A lower bound worked in full for Se₂⁺, (5e, 4o)

The bond length is set to 2.09 Å. H is the Coulomb Hamiltonian of 5 electrons in the 4 natural orbitals of a ²B₃g CASSCF/cc-pVDZ solution, with 31 inner orbitals (9 ag, 1 b₁g, 3 b₂g, 3 b₃g, 1 au, 8 b₁u, 3 b₂u, 3 b₃u) kept full.

Orbitals (D2h labels; main atomic weights):
1 (b₂u): π; Se 4p 99%
2 (b₃u): π; Se 4p 98%
3 (b₃g): π*; Se 4p 100%
4 (b₂g): π*; Se 4p 99%

With E_pq = Σ_σ a†_pσ a_qσ, and leaving out the constant energy of the nuclei and inner orbitals, H = Σ h_pq E_pq + ½ Σ (pq|rs)(E_pq E_rs − δ_qr E_ps). The integrals below, rounded to whole millihartrees (mEh), define this finite model, whose lower bounds say nothing about the continuum. Those not related to them by permutation symmetry are zero.
h₁₁ = −1946, h₂₂ = −1949, h₃₃ = −1754, h₄₄ = −1787
(11|11) = 350, (22|22) = 351, (33|33) = 332, (44|44) = 354, (11|22) = 320, (11|33) = 332, (11|44) = 317, (22|33) = 306, (22|44) = 346, (33|44) = 312
(12|12) = 15, (13|13) = 106, (14|14) = 12, (23|23) = 11, (24|24) = 110, (34|34) = 15
(12|34) = 14, (13|24) = 85, (14|23) = 12

Enclose its lowest doublet energy E by a trial state and a certificate short enough to check.

Energy bounds are rounded outwards (lower ones down, upper ones up), and floors on eigenvalues and the certificate's constant are rounded down. Gaps come from the printed energies.

The determinant Φ with occupations |2210⟩ has E₀ = 2h₁₁ + 2h₂₂ + h₃₃ + (11|11) + (22|22) + 4(11|22) + 2(11|33) + 2(22|33) − 2(12|12) − (13|13) − (23|23) = −6434. These orthogonal functions have its spin:
E₄₂²Φ/2, with coupling to Φ (24|24) = 110, lies −2h₂₂ + 2h₄₄ − (22|22) + (44|44) − 4(11|22) + 4(11|44) − 2(22|33) + 2(33|44) + 2(12|12) − 2(14|14) + (23|23) − (34|34) = 329 above it
E₃₁E₄₂Φ, with squared norm 2 and coupling to Φ 2(13|24) − (14|23) = 158
On Φ and these, H − E₀ has the lower triangle [0; 110, 329; 158, 156, 847]. The coefficients 1, −0.24, −0.13 give E ≤ −6434 − 50.8809/1.0914 ≤ −6480.61. Full CI, which is numerically exact, gives E ≤ −6482.117, so the correlation energy E₀ − E is 48.117 mEh.

On 5 electrons, H is a sum over pairs of K = (h + h′)/4 + v, where h and h′ act on the pair's two electrons and v is their repulsion. A doublet has on average 4 singlet and 6 triplet pairs. Each costs at least K's lowest eigenvalue for its spin (the D condition). The normalized pair 11 has 2×(−1946)/4 + 350 = −623.0, and 12 has (−1946 − 1949)/4 + 320 ± 15. Here are K's blocks, as rounded lower triangles, each with a floor on its eigenvalues that was proved by exact elimination.
Singlet 11, 22, 33, 44: [−623.0; 15.0, −623.5; 106.0, 11.0, −545.0; 12.0, 110.0, 15.0, −539.5] ≥ −702.6
Singlet 12, 34: [−638.8; 97.0, −558.3] ≥ −703.6
Singlet 13, 24: [−487.0; 26.0, −478.0] ≥ −508.9
Singlet 14, 23: [−604.3; 99.0, −608.8] ≥ −705.6
Triplet 12, 34: [−668.8; 73.0, −588.3] ≥ −712.0
Triplet 13, 24: [−699.0; 2.0, −698.0] ≥ −700.6
Triplet 14, 23: [−628.3; −71.0, −630.8] ≥ −700.6
So E ≥ −4×705.6 − 6×712.0 = −7094.4, a gap of 1272% of the correlation energy.

Holes give the Q condition. The full shell has the Fock elements F₁₁ = −1946 + 350 + 2×320 − 15 + 2×332 − 106 + 2×317 − 12 = 209, F₂₂ = −1949 + 351 + 2×320 − 15 + 2×306 − 11 + 2×346 − 110 = 210, F₃₃ = −1754 + 332 + 2×332 − 106 + 2×306 − 11 + 2×312 − 15 = 346 and F₄₄ = −1787 + 354 + 2×317 − 12 + 2×346 − 110 + 2×312 − 15 = 380, and the energy tr(h + F) = −6291. Its 3 holes have −F for h and the same repulsion, and form 1.5 singlet and 1.5 triplet pairs.
Singlet 11, 22, 33, 44: [141.0; 15.0, 141.0; 106.0, 11.0, −14.0; 12.0, 110.0, 15.0, −26.0] ≥ −83.1
Singlet 12, 34: [125.5; 97.0, −36.0] ≥ −81.5
Singlet 13, 24: [160.5; 26.0, 161.0] ≥ 134.7
Singlet 14, 23: [34.5; 99.0, 39.0] ≥ −62.3
Triplet 12, 34: [95.5; 73.0, −66.0] ≥ −94.2
Triplet 13, 24: [−51.5; 2.0, −59.0] ≥ −59.5
Triplet 14, 23: [10.5; −71.0, 17.0] ≥ −57.4
So E ≥ −6291 − 1.5×83.1 − 1.5×94.2 ≥ −6557.0, a gap of 156%.

Subtracting squares first does better. Let γ_pq = ⟨E_pq⟩ and Γ_pq,rs = Σ_στ ⟨a†_pσ a†_qτ a_sτ a_rσ⟩ = Γ_qp,sr = Γ_rs,pq in a real state, so that ⟨H⟩ = Σ h_pq γ_pq + ½ Σ (pr|qs) Γ_pq,rs. ‖B‖² is ⟨B†B⟩ summed over any spin components, P†_pq = a†_p↑a†_q↓ + a†_q↑a†_p↓ (one term if p = q), and T†_pq creates a normalized triplet pair.
s₁ = ‖E₂₄ + 0.86E₁₃ + 0.41E₄₂ + 0.39E₃₁‖² = 0.1521γ₁₁ + 0.1681γ₂₂ + 0.7396γ₃₃ + γ₄₄ + 0.8917Γ₁₃,₃₁ + 1.1681Γ₂₄,₄₂ + 0.6708Γ₁₁,₃₃ + 1.4852Γ₁₂,₃₄ + 2.0398Γ₁₄,₃₂ + 0.82Γ₂₂,₄₄
s₂ = ‖T†₁₃ − 0.6T†₂₄‖² = 4.08 − 1.5γ₁₁ − 0.54γ₂₂ − 1.5γ₃₃ − 0.54γ₄₄ + 0.5Γ₁₃,₁₃ − 0.5Γ₁₃,₃₁ + 0.18Γ₂₄,₂₄ − 0.18Γ₂₄,₄₂ − 0.6Γ₁₃,₂₄ + 0.6Γ₁₃,₄₂
s₃ = ‖T†₂₄ + 0.6T†₁₃‖² = 4.08 − 0.54γ₁₁ − 1.5γ₂₂ − 0.54γ₃₃ − 1.5γ₄₄ + 0.18Γ₁₃,₁₃ − 0.18Γ₁₃,₃₁ + 0.5Γ₂₄,₂₄ − 0.5Γ₂₄,₄₂ + 0.6Γ₁₃,₂₄ − 0.6Γ₁₃,₄₂
s₄ = ‖E₁₃ − 0.84E₂₄ − 0.02E₃₁ − 0.02E₄₂‖² = 0.0004γ₁₁ + 0.0004γ₂₂ + γ₃₃ + 0.7056γ₄₄ + 1.0004Γ₁₃,₃₁ + 0.706Γ₂₄,₄₂ − 0.04Γ₁₁,₃₃ − 0.0064Γ₁₂,₃₄ − 1.6792Γ₁₄,₃₂ + 0.0336Γ₂₂,₄₄
s₅ = ‖P†₁₁ + 0.57P†₃₃ + 0.51P†₂₂ + 0.24P†₄₄‖² = 1.6426 − γ₁₁ − 0.2601γ₂₂ − 0.3249γ₃₃ − 0.0576γ₄₄ + 0.5Γ₁₁,₁₁ + 0.13005Γ₂₂,₂₂ + 0.16245Γ₃₃,₃₃ + 0.0288Γ₄₄,₄₄ + 0.51Γ₁₁,₂₂ + 0.57Γ₁₁,₃₃ + 0.24Γ₁₁,₄₄ + 0.2907Γ₂₂,₃₃ + 0.1224Γ₂₂,₄₄ + 0.1368Γ₃₃,₄₄
s₆ = ‖P†₁₃ + 0.63P†₂₄‖² = 2.7938 − γ₁₁ − 0.3969γ₂₂ − γ₃₃ − 0.3969γ₄₄ + Γ₁₃,₁₃ + Γ₁₃,₃₁ + 0.3969Γ₂₄,₂₄ + 0.3969Γ₂₄,₄₂ + 1.26Γ₁₃,₂₄ + 1.26Γ₁₃,₄₂
s₇ = ‖P†₁₄ + 0.96P†₂₃‖² = 3.8432 − γ₁₁ − 0.9216γ₂₂ − 0.9216γ₃₃ − γ₄₄ + Γ₁₄,₁₄ + Γ₁₄,₄₁ + 0.9216Γ₂₃,₂₃ + 0.9216Γ₂₃,₃₂ + 1.92Γ₁₄,₂₃ + 1.92Γ₁₄,₃₂
s₈ = ‖P†₂₂ − 0.45P†₁₁ + 0.32P†₄₄ − 0.24P†₃₃‖² = 1.3625 − 0.2025γ₁₁ − γ₂₂ − 0.0576γ₃₃ − 0.1024γ₄₄ + 0.10125Γ₁₁,₁₁ + 0.5Γ₂₂,₂₂ + 0.0288Γ₃₃,₃₃ + 0.0512Γ₄₄,₄₄ − 0.45Γ₁₁,₂₂ + 0.108Γ₁₁,₃₃ − 0.144Γ₁₁,₄₄ − 0.24Γ₂₂,₃₃ + 0.32Γ₂₂,₄₄ − 0.0768Γ₃₃,₄₄
s₉ = ‖P†₁₂ + 0.43P†₃₄‖² = 2.3698 − γ₁₁ − γ₂₂ − 0.1849γ₃₃ − 0.1849γ₄₄ + Γ₁₂,₁₂ + Γ₁₂,₂₁ + 0.1849Γ₃₄,₃₄ + 0.1849Γ₃₄,₄₃ + 0.86Γ₁₂,₃₄ + 0.86Γ₁₂,₄₃
s₁₀ = ‖P†₂₃ − 0.96P†₁₄‖² = 3.8432 − 0.9216γ₁₁ − γ₂₂ − γ₃₃ − 0.9216γ₄₄ + 0.9216Γ₁₄,₁₄ + 0.9216Γ₁₄,₄₁ + Γ₂₃,₂₃ + Γ₂₃,₃₂ − 1.92Γ₁₄,₂₃ − 1.92Γ₁₄,₃₂

In ⟨H⟩ − 98s₁ − 43.4s₂ − 46.4s₃ − 34s₄ − 57s₅ − 21s₆ − 16.5s₇ − 33s₈ − 20s₉ − 2.1s₁₀, these coefficients change:
constant: −4.08×43.4 − 4.08×46.4 − 1.6426×57 − 2.7938×21 − 3.8432×16.5 − 1.3625×33 − 2.3698×20 − 3.8432×2.1 ≥ −682.53
γ₁₁: −1946 − 0.1521×98 + 1.5×43.4 + 0.54×46.4 − 0.0004×34 + 57 + 21 + 16.5 + 0.2025×33 + 20 + 0.9216×2.1 ≈ −1747.65
γ₂₂: −1949 − 0.1681×98 + 0.54×43.4 + 1.5×46.4 − 0.0004×34 + 0.2601×57 + 0.3969×21 + 0.9216×16.5 + 33 + 20 + 2.1 ≈ −1778.98
γ₃₃: −1754 − 0.7396×98 + 1.5×43.4 + 0.54×46.4 − 34 + 0.3249×57 + 21 + 0.9216×16.5 + 0.0576×33 + 0.1849×20 + 2.1 ≈ −1707.9
γ₄₄: −1787 − 98 + 0.54×43.4 + 1.5×46.4 − 0.7056×34 + 0.0576×57 + 0.3969×21 + 16.5 + 0.1024×33 + 0.1849×20 + 0.9216×2.1 ≈ −1778.82
Γ₁₁,₁₁: 175 − 0.5×57 − 0.10125×33 ≈ 143.16
Γ₁₂,₁₂: 320 − 20 = 300
Γ₁₂,₂₁: 15 − 20 = −5
Γ₁₃,₁₃: 332 − 0.5×43.4 − 0.18×46.4 − 21 ≈ 280.95
Γ₁₃,₃₁: 106 − 0.8917×98 + 0.5×43.4 + 0.18×46.4 − 1.0004×34 − 21 ≈ −6.35
Γ₁₄,₁₄: 317 − 16.5 − 0.9216×2.1 ≈ 298.56
Γ₁₄,₄₁: 12 − 16.5 − 0.9216×2.1 ≈ −6.44
Γ₂₂,₂₂: 175.5 − 0.13005×57 − 0.5×33 ≈ 151.59
Γ₂₃,₂₃: 306 − 0.9216×16.5 − 2.1 ≈ 288.69
Γ₂₃,₃₂: 11 − 0.9216×16.5 − 2.1 ≈ −6.31
Γ₂₄,₂₄: 346 − 0.18×43.4 − 0.5×46.4 − 0.3969×21 ≈ 306.65
Γ₂₄,₄₂: 110 − 1.1681×98 + 0.18×43.4 + 0.5×46.4 − 0.706×34 − 0.3969×21 ≈ −5.8
Γ₃₃,₃₃: 166 − 0.16245×57 − 0.0288×33 ≈ 155.79
Γ₃₄,₃₄: 312 − 0.1849×20 ≈ 308.3
Γ₃₄,₄₃: 15 − 0.1849×20 ≈ 11.3
Γ₄₄,₄₄: 177 − 0.0288×57 − 0.0512×33 ≈ 173.67
Γ₁₁,₂₂: 15 − 0.51×57 + 0.45×33 = 0.78
Γ₁₁,₃₃: 106 − 0.6708×98 + 0.04×34 − 0.57×57 − 0.108×33 ≈ 5.57
Γ₁₁,₄₄: 12 − 0.24×57 + 0.144×33 ≈ 3.07
Γ₁₂,₃₄: 170 − 1.4852×98 + 0.0064×34 − 0.86×20 ≈ 7.47
Γ₁₂,₄₃: 24 − 0.86×20 = 6.8
Γ₁₃,₂₄: 28 + 0.6×43.4 − 0.6×46.4 − 1.26×21 = −0.26
Γ₁₃,₄₂: 24 − 0.6×43.4 + 0.6×46.4 − 1.26×21 = −0.66
Γ₁₄,₂₃: 28 − 1.92×16.5 + 1.92×2.1 ≈ 0.35
Γ₁₄,₃₂: 170 − 2.0398×98 + 1.6792×34 − 1.92×16.5 + 1.92×2.1 ≈ −0.46
Γ₂₂,₃₃: 11 − 0.2907×57 + 0.24×33 ≈ 2.35
Γ₂₂,₄₄: 110 − 0.82×98 − 0.0336×34 − 0.1224×57 − 0.32×33 ≈ 10.96
Γ₃₃,₄₄: 15 − 0.1368×57 + 0.0768×33 ≈ 9.74
Sharing each, unrounded, among its equal moments gives new integrals, and a new K.
Singlet 11, 22, 33, 44: [−587.51; 0.78, −586.32; 5.57, 2.35, −542.37; 3.07, 10.96, 9.74, −542.07] ≥ −588.90
Singlet 12, 34: [−586.66; 7.13, −552.08] ≥ −588.08
Singlet 13, 24: [−589.29; −0.46, −588.60] ≥ −589.52
Singlet 14, 23: [−589.49; −0.05, −589.33] ≥ −589.51
Triplet 12, 34: [−576.66; 0.33, −574.68] ≥ −576.72
Triplet 13, 24: [−576.59; 0.20, −577.00] ≥ −577.09
Triplet 14, 23: [−576.62; 0.40, −576.72] ≥ −577.08
So E ≥ −682.53 − 4×589.52 − 6×577.09 = −6503.15, a gap of 44%, and with the short trial state −6503.15 ≤ E ≤ −6480.61.

What each square buys, with the weights optimized afresh each time:
square | E ≥ with those up to it | E ≥ with all but it
s₁ | −6697 | −6984
s₂ | −6666.0 | −6565.3
s₃ | −6637.5 | −6572.5
s₄ | −6605.4 | −6561.0
s₅ | −6583.0 | −6572.1
s₆ | −6558.7 | −6521.1
s₇ | −6549.4 | −6514.2
s₈ | −6538.0 | −6537.5
s₉ | −6500.2 | −6536.5
s₁₀ | −6498.4 | −6500.2

A semidefinite program over all squares of aa, a†a† and a†a (DQG) certifies −6487.86 (a gap of 12%, in 0.02 s). Adding T1 and T2′, the sums of two squares of cubic operators whose three-electron terms cancel, gives −6484.41 (a gap of 4.8%, in 0.04 s).